Kerr modes with hopping on a tetrahedron

The a are boson annihilation operators, with no limit on the numbers n = a†a. Enclose the lowest eigenvalue E₀ of
  (a) H = −8a₁†a₁ − 8a₂†a₂ − 8a₃†a₃ − 8a₄†a₄ + 3a₁†²a₁² + 3a₂†²a₂² + 3a₃†²a₃² + 3a₄†²a₄² − (a₂†a₁ + a₃†a₁ + a₄†a₁ + 4a₁² + a₃†a₂ + a₄†a₂ + 4a₂² + a₄†a₃ + 4a₃² + 4a₄² + h.c.)
  (b) H = 4a₁†a₁ + 4a₂†a₂ + 4a₃†a₃ + 4a₄†a₄ + a₁†²a₁² + a₂†²a₂² + a₃†²a₃² + a₄†²a₄² − (a₂†a₁ + 4a₃†a₁ + a₄†a₁ + 3a₁² + 4a₃†a₂ + a₄†a₂ + 3a₂² + 4a₄†a₃ + 2a₃² + 3a₄² + h.c.)
  (c) H = 4a₁†a₁ + 4a₂†a₂ + 4a₃†a₃ + 4a₄†a₄ + a₁†²a₁² + a₂†²a₂² + a₃†²a₃² + a₄†²a₄² − (4a₂†a₁ + 4a₃†a₁ + 4a₄†a₁ + 3a₁² + 4a₃†a₂ + 4a₄†a₂ + 3a₂² + 4a₄†a₃ + 3a₃² + 3a₄² + h.c.)

Bounds are rounded outwards (lower ones down, upper ones up). Percentages come from the rounded numbers as printed.

(a) With |A|² = A†A, put each term that changes the n's into a square:
  |a₁ − a₂|² = a₁†a₁ + a₂†a₂ − (a₂†a₁ + h.c.)
  |a₁ − a₃|² = a₁†a₁ + a₃†a₃ − (a₃†a₁ + h.c.)
  |a₁ − a₄|² = a₁†a₁ + a₄†a₄ − (a₄†a₁ + h.c.)
  |a₂ − a₃|² = a₂†a₂ + a₃†a₃ − (a₃†a₂ + h.c.)
  |a₂ − a₄|² = a₂†a₂ + a₄†a₄ − (a₄†a₂ + h.c.)
  |a₃ − a₄|² = a₃†a₃ + a₄†a₄ − (a₄†a₃ + h.c.)
  (4/3)|−3 + a₁²|² = 12 + (4/3)a₁†²a₁² − (4a₁² + h.c.)
  (4/3)|−3 + a₂²|² = 12 + (4/3)a₂†²a₂² − (4a₂² + h.c.)
  (4/3)|−3 + a₃²|² = 12 + (4/3)a₃†²a₃² − (4a₃² + h.c.)
  (4/3)|−3 + a₄²|² = 12 + (4/3)a₄†²a₄² − (4a₄² + h.c.)
Since a†²a² = n(n − 1), what is left is −48 and a function of each whole number n:
  (5/3)n₁(n₁ − 1) − 11n₁ ≥ −24, at n₁ = 4
  (5/3)n₂(n₂ − 1) − 11n₂ ≥ −24, at n₂ = 4
  (5/3)n₃(n₃ − 1) − 11n₃ ≥ −24, at n₃ = 4
  (5/3)n₄(n₄ − 1) − 11n₄ ≥ −24, at n₄ = 4
The squares are nonnegative, so adding all this gives E₀ ≥ −144.

For an upper bound, take coherent states with α = (1.8, 1.8, 1.8, 1.8), which replace each a and a† by its α. Then ⟨H⟩ = −8·3.24 − 8·3.24 − 8·3.24 − 8·3.24 + 3·10.4976 + 3·10.4976 + 3·10.4976 + 3·10.4976 − 2·3.24 − 2·3.24 − 2·3.24 − 8·3.24 − 2·3.24 − 2·3.24 − 8·3.24 − 2·3.24 − 8·3.24 − 8·3.24 = −120.2688.

Hence −144 ≤ E₀ ≤ −120.2688, a gap of 20% of the trial energy's depth below the vacuum (at 0).

(b) Take
  |a₁ − a₂|² = a₁†a₁ + a₂†a₂ − (a₂†a₁ + h.c.)
  (1/5)|5a₁ − 4a₃|² = 5a₁†a₁ + (16/5)a₃†a₃ − (4a₃†a₁ + h.c.)
  |a₁ − a₄|² = a₁†a₁ + a₄†a₄ − (a₄†a₁ + h.c.)
  (1/5)|5a₂ − 4a₃|² = 5a₂†a₂ + (16/5)a₃†a₃ − (4a₃†a₂ + h.c.)
  |a₂ − a₄|² = a₂†a₂ + a₄†a₄ − (a₄†a₂ + h.c.)
  4|a₃ − a₄|² = 4a₃†a₃ + 4a₄†a₄ − (4a₄†a₃ + h.c.)
  (1/6)|−9 + 2a₁²|² = 27/2 + (2/3)a₁†²a₁² − (3a₁² + h.c.)
  (1/6)|−9 + 2a₂²|² = 27/2 + (2/3)a₂†²a₂² − (3a₂² + h.c.)
  (2/5)|−5 + a₃²|² = 10 + (2/5)a₃†²a₃² − (2a₃² + h.c.)
  (3/4)|−4 + a₄²|² = 12 + (3/4)a₄†²a₄² − (3a₄² + h.c.)
What is left is −49 and
  (1/3)n₁(n₁ − 1) − 3n₁ ≥ −25/3, at n₁ = 5
  (1/3)n₂(n₂ − 1) − 3n₂ ≥ −25/3, at n₂ = 5
  (3/5)n₃(n₃ − 1) − (32/5)n₃ ≥ −102/5, at n₃ = 6
  (1/4)n₄(n₄ − 1) − 2n₄ ≥ −5, at n₄ = 4
So E₀ ≥ −1366/15 ≥ −91.0667.

For an upper bound, take coherent states with α = (2, 2, 2.4, 2). Then ⟨H⟩ = 4·4 + 4·4 + 4·5.76 + 4·4 + 16 + 16 + 33.1776 + 16 − 2·4 − 8·4.8 − 2·4 − 6·4 − 8·4.8 − 2·4 − 6·4 − 8·4.8 − 4·5.76 − 6·4 = −82.0224.

Hence −91.0667 ≤ E₀ ≤ −82.0224, a gap of 11% of the trial energy's depth below the vacuum (at 0).

(c) Take
  4|a₁ − a₂|² = 4a₁†a₁ + 4a₂†a₂ − (4a₂†a₁ + h.c.)
  4|a₁ − a₃|² = 4a₁†a₁ + 4a₃†a₃ − (4a₃†a₁ + h.c.)
  4|a₁ − a₄|² = 4a₁†a₁ + 4a₄†a₄ − (4a₄†a₁ + h.c.)
  4|a₂ − a₃|² = 4a₂†a₂ + 4a₃†a₃ − (4a₃†a₂ + h.c.)
  4|a₂ − a₄|² = 4a₂†a₂ + 4a₄†a₄ − (4a₄†a₂ + h.c.)
  4|a₃ − a₄|² = 4a₃†a₃ + 4a₄†a₄ − (4a₄†a₃ + h.c.)
  (3/7)|−7 + a₁²|² = 21 + (3/7)a₁†²a₁² − (3a₁² + h.c.)
  (3/7)|−7 + a₂²|² = 21 + (3/7)a₂†²a₂² − (3a₂² + h.c.)
  (3/7)|−7 + a₃²|² = 21 + (3/7)a₃†²a₃² − (3a₃² + h.c.)
  (3/7)|−7 + a₄²|² = 21 + (3/7)a₄†²a₄² − (3a₄² + h.c.)
What is left is −84 and
  (4/7)n₁(n₁ − 1) − 8n₁ ≥ −32, at n₁ = 7
  (4/7)n₂(n₂ − 1) − 8n₂ ≥ −32, at n₂ = 7
  (4/7)n₃(n₃ − 1) − 8n₃ ≥ −32, at n₃ = 7
  (4/7)n₄(n₄ − 1) − 8n₄ ≥ −32, at n₄ = 7
So E₀ ≥ −212.

For an upper bound, take coherent states with α = (2.5, 2.5, 2.5, 2.5). Then ⟨H⟩ = 4·6.25 + 4·6.25 + 4·6.25 + 4·6.25 + 39.0625 + 39.0625 + 39.0625 + 39.0625 − 8·6.25 − 8·6.25 − 8·6.25 − 6·6.25 − 8·6.25 − 8·6.25 − 6·6.25 − 8·6.25 − 6·6.25 − 6·6.25 = −193.75.

Hence −212 ≤ E₀ ≤ −193.75, a gap of 9.4% of the trial energy's depth below the vacuum (at 0).